Two-electron density-matrix bounds for triplet CoCl, (8e, 6o)

The bond length is set to 2.07 Å. H is the Coulomb Hamiltonian of 8 electrons in the 6 natural orbitals of a ³B₂ CASSCF/cc-pVDZ solution, with 18 inner orbitals (10 a₁, 4 b₁, 4 b₂) kept full. This finite model is defined by its integrals in double precision, and its lower bounds say nothing about the continuum.

Orbitals (C2v labels; main atomic weights):
1 (a₁): Co 3dδ
2 (b₂): Co 3dπ
3 (a₁): σ on Co; Co 3d 53%, Co 4s 43%
4 (b₁): Co 3dπ
5 (a₂): Co 3dδ
6 (a₁): σ on Co; Co 3d 43%, Co 4s 41%

The determinant Φ with occupations |222110⟩ and unpaired spins up lies at −1840.8369 hartree. E is H's lowest triplet eigenvalue, in millihartree (mEh) from there, and −E will be called the correlation energy. How closely does each positivity condition bound E, and what does it forbid?

Energy bounds are rounded outwards (lower ones down, upper ones up). The gaps and percentages that follow come from the printed numbers, and are rounded down where marked ≥.

⟨H⟩ is linear in the one- and two-electron density matrices (the moments), so its minimum under conditions that every state obeys is a lower bound, here certified in interval arithmetic. The minimizing moments are called the optimum. With annihilators a, occupations n = a†a and their total N, ⟨B†B⟩ ≥ 0 for any linear combination B of monomials aa (D), a†a† (Q) or a†a (G). For aaa (T1) or a†aa (T2), the three-electron terms cancel in ⟨B†B + BB†⟩ ≥ 0. With S_z = S = 1, the sum rules are ⟨X(N↑ − 5)⟩ = ⟨X(N↓ − 3)⟩ = ⟨XS₊⟩ = 0 for X = 1 or a†a. They fix 10 ↑↑, 15 ↑↓ and 3 ↓↓ electron pairs, and 0, 3 and 3 hole pairs. The 276 distinct moments fill blocks of these sizes.
operators | A₁ | A₂ | B₁ | B₂
D, Q, ΔS_z = 0 | 12 | 8 | 8 | 8
D, Q, ΔS_z = ±1 | 3 | 4 | 4 | 4
G, ΔS_z = 0 | 24 | 16 | 16 | 16
G, ΔS_z = ±1 | 12 | 8 | 8 | 8
T1, ΔS_z = ±1/2 | 21 | 23 | 23 | 23
T1, ΔS_z = ±3/2 | 2 | 6 | 6 | 6
T2, ΔS_z = ±1/2 | 81 | 75 | 75 | 75
T2, ΔS_z = ±3/2 | 21 | 23 | 23 | 23

H couples Φ by V = 65 mEh to a function with occupations |221111⟩ that lies Δ = 142 above it, so those two alone reach about Δ/2 − √(V² + Δ²/4) = −25. Full CI (28 ³B₂ functions) gives a state Ψ with the leading weights |222110⟩ 0.434, |221111⟩ 0.229, |220112⟩ 0.184, |112220⟩ 0.078, |111221⟩ 0.041, |110222⟩ 0.033 and occupations 1.848, 1.847, 1.295, 1.153, 1.153, 0.704. With such a weight, Φ may lie well above the Hartree–Fock determinant, which would make relative gaps look smaller. Another triplet lies only about 1.9 mEh higher, so an optimum may resemble a mixture of states more than Ψ. Ψ proves E ≤ −122.0378 and is numerically exact, so a lower bound's gap to that is its own slack. Among cheaper upper bounds, CISD (17 functions) gives −119.9 and CISDT (26 functions) gives −120.18, with excitations counted by orbital occupations.

In the ladder, Pauli caps each spin orbital at one electron. An eigenvalue is the least value of a condition's mean square over B with coefficients of norm 1, and the last column has those below −10⁻⁵ of the next two conditions, at each optimum.
conditions | E ≥ | gap | gap over −E | seconds | eigenvalues
D | −783 | 660.9622 | 542% | 0.03 | Q −1.6, G −6.0
D+Pauli | −763 | 640.9622 | 525% | 0.03 | Q −1.0, G −3.4
DQ | −148.7 | 26.6622 | 22% | 0.04 | G −0.33, T1 −0.29
DG | −153.4 | 31.3622 | 26% | 0.06 | Q −0.13, T1 −0.099
DQG | −139.51 | 17.4722 | 14% | 0.07 | T1 −0.076, T2 −0.17
DQG+T1 | −125.99 | 3.9522 | 3.2% | 0.1 | T2 −0.052
DQG+T2 | −122.0426 | 0.0048 | 0.0039% | 0.8 | T1 −0.00005
DQG+T1+T2 | −122.0422 | 0.0044 | 0.0036% | 1 | –

D alone lets orbital 5 [Co 3dδ] hold 2.53 electrons, and Pauli closes 3.0% of the D gap.

The D+Pauli optimum violates Q, for example on orbitals 4 [Co 3dπ] and 5 [Co 3dδ]. For B = a†₄↑a†₅↑, B†B = (1−n₄↑)(1−n₅↑) = 1 − n₄↑ − n₅↑ + n₄↑n₅↑ has the rounded mean 0.000 in Ψ, but −0.999 in that optimum. In all, Q closes 96% of the D+Pauli gap. Imposing this inequality alone gains next to nothing. All of Q on these 2 orbitals gives E ≥ −760, or 0.5% of the gain from Q.

The DQ optimum violates G, for example on orbitals 2, 4 [Co 3dπ]. For B = a†₄↑a₂↓, B†B = n₂↓(1−n₄↑) = n₂↓ − n₂↓n₄↑ has the mean 0.055 in Ψ, but −0.073 in that optimum. In all, G closes 34% of the DQ gap. Imposing this inequality alone gains next to nothing. All of G on these 2 orbitals gives E ≥ −148.5, or 2.2% of the gain from G.

The DG optimum violates Q, for example on orbitals 1, 5 [Co 3dδ]. Take B₁ = a†₁↑a†₁↓ and B₂ = a†₅↑a†₅↓.
rounded mean of | Ψ | DG
B₁†B₁ = (1−n₁↑)(1−n₁↓) = 1 − n₁↑ − n₁↓ + n₁↑n₁↓ | 0.000 | −0.003
B₂†B₂ = (1−n₅↑)(1−n₅↓) = 1 − n₅↑ − n₅↓ + n₅↑n₅↓ | 0.000 | −0.018
B₁†B₂ = a₁↓a₁↑a†₅↑a†₅↓ = a†₅↑a†₅↓a₁↓a₁↑ | 0.000 | −0.051
The last column's −0.018 for B₂ is already impossible, and the cross term makes it worse. For B = B₁ + B₂, ⟨B†B⟩ = −0.003 − 0.018 − 2×0.051 = −0.123, against 0.000 in Ψ. In all, Q closes 44% of the DG gap. Imposing this 2×2 block alone gives E ≥ −152.7, or 5.0% of the gain from Q. All of Q on these 2 orbitals gives E ≥ −152.0, or 10% of that gain.

The DQG optimum violates T1, for example on orbitals 1 [Co 3dδ], 4 [Co 3dπ] and 5 [Co 3dδ]. For B = a₅↓a₄↓a₁↓ (braces are anticommutators), {B†, B} = n₁↓n₄↓n₅↓ + (1−n₁↓)(1−n₄↓)(1−n₅↓) = 1 − n₁↓ − n₄↓ − n₅↓ + n₁↓n₄↓ + n₁↓n₅↓ + n₄↓n₅↓ has the mean 0.012 in Ψ, but −0.027 in that optimum. In all, T1 closes 77% of the DQG gap. Imposing this inequality alone gives E ≥ −139.42, or 0.7% of the gain from T1. All of T1 on these 3 orbitals gives E ≥ −139.42, or 0.7% of that gain.

The DQG optimum violates T2, for example on orbitals 1 [Co 3dδ], 2, 4 [Co 3dπ], 5 [Co 3dδ] and 6 [σ on Co]. Take B₁ = a†₆↑a₄↓a₂↓ and B₂ = a†₆↑a₅↓a₁↓.
rounded mean of | Ψ | DQG
{B₁†, B₁} = n₂↓n₄↓(1−n₆↑) + (1−n₂↓)(1−n₄↓)n₆↑ = n₆↑ + n₂↓n₄↓ − n₂↓n₆↑ − n₄↓n₆↑ | 0.000 | 0.133
{B₂†, B₂} = n₁↓n₅↓(1−n₆↑) + (1−n₁↓)(1−n₅↓)n₆↑ | 0.001 | 0.025
{B₁†, B₂} = [(1−n₆↑) + n₆↑]a†₂↓a†₄↓a₅↓a₁↓ = a†₂↓a†₄↓a₅↓a₁↓ | 0.000 | −0.089
In the last column the cross term's size exceeds the Cauchy–Schwarz limit √(0.133×0.025) = 0.058. For B = B₁ + 2B₂, ⟨B†B + BB†⟩ = 0.133 + 4×0.025 − 4×0.089 = −0.123, against 0.004 in Ψ. In all, T2 closes 99.97% of the DQG gap. Imposing this 2×2 block alone gives E ≥ −139.21, or 1.7% of the gain from T2. All of T2 on these 5 orbitals gives E ≥ −136.57, or 17% of that gain.

T2 closes 99.9% of the DQG+T1 gap. Its eigenvalue −0.052 at that optimum belongs to B = 0.31 a†₆↓a₅↓a₁↓ − 0.28 a†₃↓a₅↓a₁↓ + 0.25 n₂↓a₅↓ − 0.24 a†₂↓a₄↓a₁↓ − 0.24 n₄↓a₅↓ + …

The optima's moments, here and above, are uncertified. In this selection, n with no arrow counts both spins, and S is an orbital's spin.
rounded mean of | Ψ | DQG+T1+T2 | DQG+T1 | DQG | DQ
n₁ | 1.848 | 1.848 | 1.623 | 1.540 | 1.650
n₂ | 1.847 | 1.846 | 1.642 | 1.567 | 1.672
n₃ | 1.295 | 1.295 | 1.310 | 1.334 | 1.324
n₄ | 1.153 | 1.153 | 1.311 | 1.352 | 1.389
n₅ | 1.153 | 1.153 | 1.279 | 1.366 | 1.261
n₆ | 0.704 | 0.704 | 0.834 | 0.842 | 0.703
a†₆↑a†₆↓a₃↓a₃↑ | −0.333 | −0.333 | −0.261 | −0.283 | −0.392
a†₆↑a†₆↓a₂↓a₂↑ | −0.004 | −0.004 | −0.002 | −0.006 | 0.003
S₄·S₅ | 0.212 | 0.211 | 0.136 | 0.092 | 0.071
S₃·S₆ | 0.067 | 0.067 | 0.069 | 0.052 | 0.059

So −122.0422 ≤ E ≤ −122.0378. CISD provably holds at least 119.9/139.51 ≥ 85.9% of the correlation energy by DQG, and 119.9/122.0422 ≥ 98.2% by DQG+T1+T2.